Stretching zero-point energy of phosphine borane

Consider the 7 bonds of phosphine borane (SMILES [BH3-][PH3+]), leaving out all other motion: 1 is B–P (1.949 Å, a = 1.95 Å⁻¹); 2, 3 and 4 are P–H (1.418 Å, a = 1.62 Å⁻¹); 5, 6 and 7 are B–H (1.219 Å, a = 1.66 Å⁻¹). With Δrᵢ a bond's extension and aᵢ its Morse parameter, let xᵢ = aᵢΔrᵢ ∈ ℝ, pᵢ = −i∂/∂xᵢ and yᵢ = 1 − exp(−xᵢ). Wilson's kinetic matrix and B3LYP/def2-SVP force constants, rounded and without couplings under 0.4%, give symmetric matrices g and f. In cm⁻¹, H = p·gp + y·fy, with

p·gp = 7.89p₁² + 45.3(p₂² + p₃² + p₄²) + 50.3(p₅² + p₆² + p₇²) − 1.6(p₁p₂ + p₁p₃ + p₁p₄) − 2.3(p₁p₅ + p₁p₆ + p₁p₇) − 0.47(p₂p₃ + p₂p₄ + p₃p₄) − 3.5(p₅p₆ + p₅p₇ + p₆p₇),
y·fy = 10700y₁² + 33400(y₂² + y₃² + y₄²) + 31400(y₅² + y₆² + y₇²) + 300(y₁y₂ + y₁y₃ + y₁y₄) + 600(y₁y₅ + y₁y₆ + y₁y₇) − 300(y₂y₅ + y₃y₆ + y₄y₇) + 510(y₅y₆ + y₅y₇ + y₆y₇).

Bound its lowest eigenvalue E. All claims are about this model, not about experiment.

Bounds, including any figure marked "at least", are rounded outwards (lower ones down, upper ones up); within lower bounds, ε and d·η/2 are rounded up, and the bonds' energies down. The percentages below come from the printed numbers.

Uncoupled, each bond would be a Morse oscillator with energy √(gᵢᵢfᵢᵢ) − gᵢᵢ/4, in all 288.584 + 3·1218.724 + 3·1244.175 = 7677.281. Since |2gᵢⱼpᵢpⱼ| ≤ ε(gᵢᵢpᵢ² + gⱼⱼpⱼ²) for ε = |gᵢⱼ|/√(gᵢᵢgⱼⱼ), and likewise for f, paying for the cross terms leaves the shares (0.697, 0.945, 0.945, 0.945, 0.872, 0.872, 0.872) of the gᵢᵢ and (0.925, 0.987, 0.987, 0.987, 0.96, 0.96, 0.96) of the fᵢᵢ. So E ≥ 231.92 + 3·1177.24 + 3·1138.88 = 7180.28, and with one quantum in bond 1 the next level is at least 7635.89.

Completing a square with any vector field F(x) gives p·gp ≥ div F − F·g⁻¹F. Take F = N(y − η) for a matrix N with diagonal d, so that div F = Σdᵢ(1 − yᵢ), and put η = f⁻¹d/2. What remains is a quadratic form, and

E ≥ tr N − d·η/2 whenever f − Nᵀg⁻¹N ⪰ 0.

For N = diag(221.4, 1206.9, 1206.9, 1206.9, 1200.9, 1200.9, 1200.9) that matrix has the pivots 4390, 1130, 1070, 956, 2280, 1710, 9.28, and E ≥ 7444.8 − 67.60. The choice N = √(gf) makes the matrix vanish. Its trace is half the sum of the harmonic frequencies 576.4, 2438.7, 2451.5, 2466.0, 2466.0, 2546.9, 2546.9, which before their rounding is at least 7746.200. It has d = (288.18, 1229.98, 1229.98, 1229.98, 1256.03, 1256.03, 1256.03) and η = (0.0110, 0.0185, 0.0185, 0.0185, 0.0197, 0.0197, 0.0197), whose unrounded values give d·η/2 ≤ 72.681.

From above, take the product of exp(−bᵢ(1 − mᵢ)xᵢ + bᵢyᵢ), with b = (36.83, 27.15, 27.15, 27.15, 24.99, 24.99, 24.99) and means ⟨y⟩ = m = (0.0111, 0.0185, 0.0185, 0.0185, 0.0197, 0.0197, 0.0197). Its energy is 3802.75 (kinetic) + 3802.44 (variances) + 73.01 (m·fm). Ritz's method multiplies it by polynomials in y. Each distance below is to the best opposite bound, 7673.519 or 7673.543, relative to the anharmonic correction 72.681.

method | bound | distance | time
N diagonal | ≥ 7377.20 | 408% | 30 ms
N on bonds that meet (31 entries) | ≥ 7656.3 | 24% | 40 ms
N full (49 entries) | ≥ 7673.519 | 0.033% | 20 ms
degree 0 (1 function) | ≤ 7678.2 | 6.4% | 50 ms
degree 2 (36 functions) | ≤ 7673.63 | 0.15% | 50 ms
degree 4 (330 functions) | ≤ 7673.544 | 0.034% | 60 ms
degree 6 (1716 functions) | ≤ 7673.543 | 0.033% | 100 ms

Temple's inequality cannot start, since 7635.89 is 37.7 below the trial energy. So 7673.519 ≤ E ≤ 7673.543 for phosphine borane, and the uncoupled value is too high by at least 3.7.

Forcing some entries of N to zero, and maximizing its trace again, shows what the 5 kinds of pair with the largest |NᵢⱼNⱼᵢ| are worth; the loss is the fall in the lower bound. Couplings are relative to the geometric mean of the diagonal, and the correlation of the y's is the Ritz state's.

pairs | bonds | in g | in f | correlation | loss
(5,6) (5,7) (6,7) | B–H, B–H | −0.035 | 0.008 | −0.021 | 100
(1,5) (1,6) (1,7) | B–P, B–H | −0.058 | 0.016 | −0.029 | 45
(1,2) (1,3) (1,4) | B–P, P–H | −0.042 | 0.008 | −0.020 | 35
(2,3) (2,4) (3,4) | P–H, P–H | −0.005 | 0 | −0.003 | 19
(2,5) (3,6) (4,7) | P–H, B–H | 0 | −0.005 | 0.002 | 16

For other masses, recalculate the full N, and the Ritz value at degree 6 with b and m adapted to the new g. A deuteron on bond 2 makes g₂₂ = 23.37 and 7332.254 ≤ E ≤ 7332.279. A deuteron on bond 5 makes g₅₅ = 27.27 and 7346.888 ≤ E ≤ 7346.914. In this model deuterium therefore prefers bond 2 (P–H), by at least 14 cm⁻¹.

Gaps and ratios use the printed bounds unless stated. Intermediate decimals and uncertified values are each rounded from full precision. The final lower bound is that of the full N, kept to eight decimals.